A moment hierarchy for spins 5/2 on a sawtooth ring of 10 triangles

All 20 sites have spin s = 5/2. H = Σ J Sᵢ·Sⱼ over 30 bonds:
J = 1 on the path 1–2–…–20, 1–3, 1–19, 1–20, 3–5, 5–7, 7–9, 9–11, 11–13, 13–15, 15–17, 17–19
It has 3.7×10¹⁵ states and 20 site symmetries. Enclose its ground-state energy E₀.

Bounds are rounded outwards (lower ones down, upper ones up). Gaps and percentages come from the printed bounds.

Luttinger–Tisza. As a matrix, J + diag(μ) ⪰ 0 for μ = 2 on {1,3,5,7,9,11,13,15,17,19} and 1 on {2,4,6,8,10,12,14,16,18,20}. Then H + ½Σ μSᵢ² is a sum of squares, and E₀ ≥ −½Σ μ s(s+1) = −½(10×2×8.75 + 10×1×8.75) ≥ −131.25. With s² instead, unentangled states have ⟨H⟩ ≥ −93.75.

Or split H into solvable pieces and their symmetry images, and add up the minima. S(A) sums the spins on the sites A:
  0.5 S(1,2,3)² ≥ 0.5×(1/2)×(3/2) = 0.375 [10 images]
Subtract the squares' s(s+1) terms, 15×8.75 = 131.25. So E₀ ≥ 10×0.375 − 131.25 = −127.5. Luttinger–Tisza's optimum would make 0.5 S(1,2,3)² ≈ 0.00, below its minimum.

Matrix-product states of spin 0 keeping 10, 30, 100 and 300 multiplets (78 s) certify E₀ ≤ −110.25, −112.36, −112.83 and −112.97. From below, minimize ⟨H⟩ over moments that obey ⟨O†O⟩ ≥ 0 for O in a growing span of operators, and two commutator conditions that any ground state meets. Quadratics are Sᵢ·Sⱼ, Sᵢ×Sⱼ and the symmetric traceless tensors SᵢᵃSⱼᵇ (also with i = j). Gaps are relative to the best trial energy, −112.97:
  the identity and the 20 spins, which is Luttinger–Tisza with the best μ (15 moments, <0.1 s): E₀ ≥ −131.25, gap 16%
  + quadratics on the 30 bonds (136 moments, 0.1 s): E₀ ≥ −118.87, gap 5.2%
  + quadratics on 70 pairs within distance 2 (415 moments, 0.5 s): E₀ ≥ −118.35, gap 4.8%
  + quadratics on all 190 pairs (1002 moments, 4 s): E₀ ≥ −118.15, gap 4.6%
  + ⟨[H, Sᵢ·Sⱼ×Sₖ]⟩ = 0 (1002 moments, 6 s): E₀ ≥ −118.08, gap 4.5%
  + ⟨[O†, [H, O]]⟩ ≥ 0 (1002 moments, 14 s): E₀ ≥ −116.79, gap 3.4%
  + Sᵢ(Sⱼ·Sₖ) and Sᵢ·Sⱼ×Sₖ on connected sites (2235 moments, 26 s): E₀ ≥ −115.08, gap 1.9%
So −5.754 ≤ E₀/20 ≤ −5.648. Entanglement gains at least −93.75 + 112.97 = 19.22, and the enclosure's width, 2.11, is 11% of that.

The quadratics gain 13.1 in reaching −118.15. That bound falls to −120.33 (17% of the gain lost) without Sᵢ·Sⱼ, falls to −131.25 (100% of the gain lost) without Sᵢ×Sⱼ and falls to −118.19 (under 1% of the gain lost) without the tensors.

Uncertified mean ⟨Sᵢ·Sⱼ⟩ in the last relaxation (trial state in brackets), for 145 of the 190 pairs:
  distance 1: −4.45 (−4.31) on 20 pairs like 1–2, −2.61 (−2.67) on 10 pairs like 1–3
  distance 2: 1.81 (3.96) on 20 pairs like 1–4, 0.32 (−1.80) on 10 pairs like 1–5, 1.48 (−0.88) on 10 pairs like 2–4
  distance 3: 0.27 (−0.04) on 20 pairs like 1–6, −0.56 (1.87) on 10 pairs like 1–7
  distance 4: 0.67 (−2.38) on 20 pairs like 1–8
  distance 5: 0.48 (1.47) on 20 pairs like 1–10
  distance 6: −0.95 (−2.99) on 5 pairs like 2–12
The pieces' gap of 13% arises as the trial state's unrounded correlations give 0.5 S(1,2,3)² ≈ 1.8 against 0.375.

With ⟨H⟩ at most the trial energy, quadratics and commutators certify that in any ground state ⟨Sᵢ·Sⱼ⟩, averaged over the 10 pairs like 1–3, is in [−4.82, −0.08], out of [−8.75, 6.25]. Likewise S(S+1) ≤ 208.7, so the total spin is at most 13.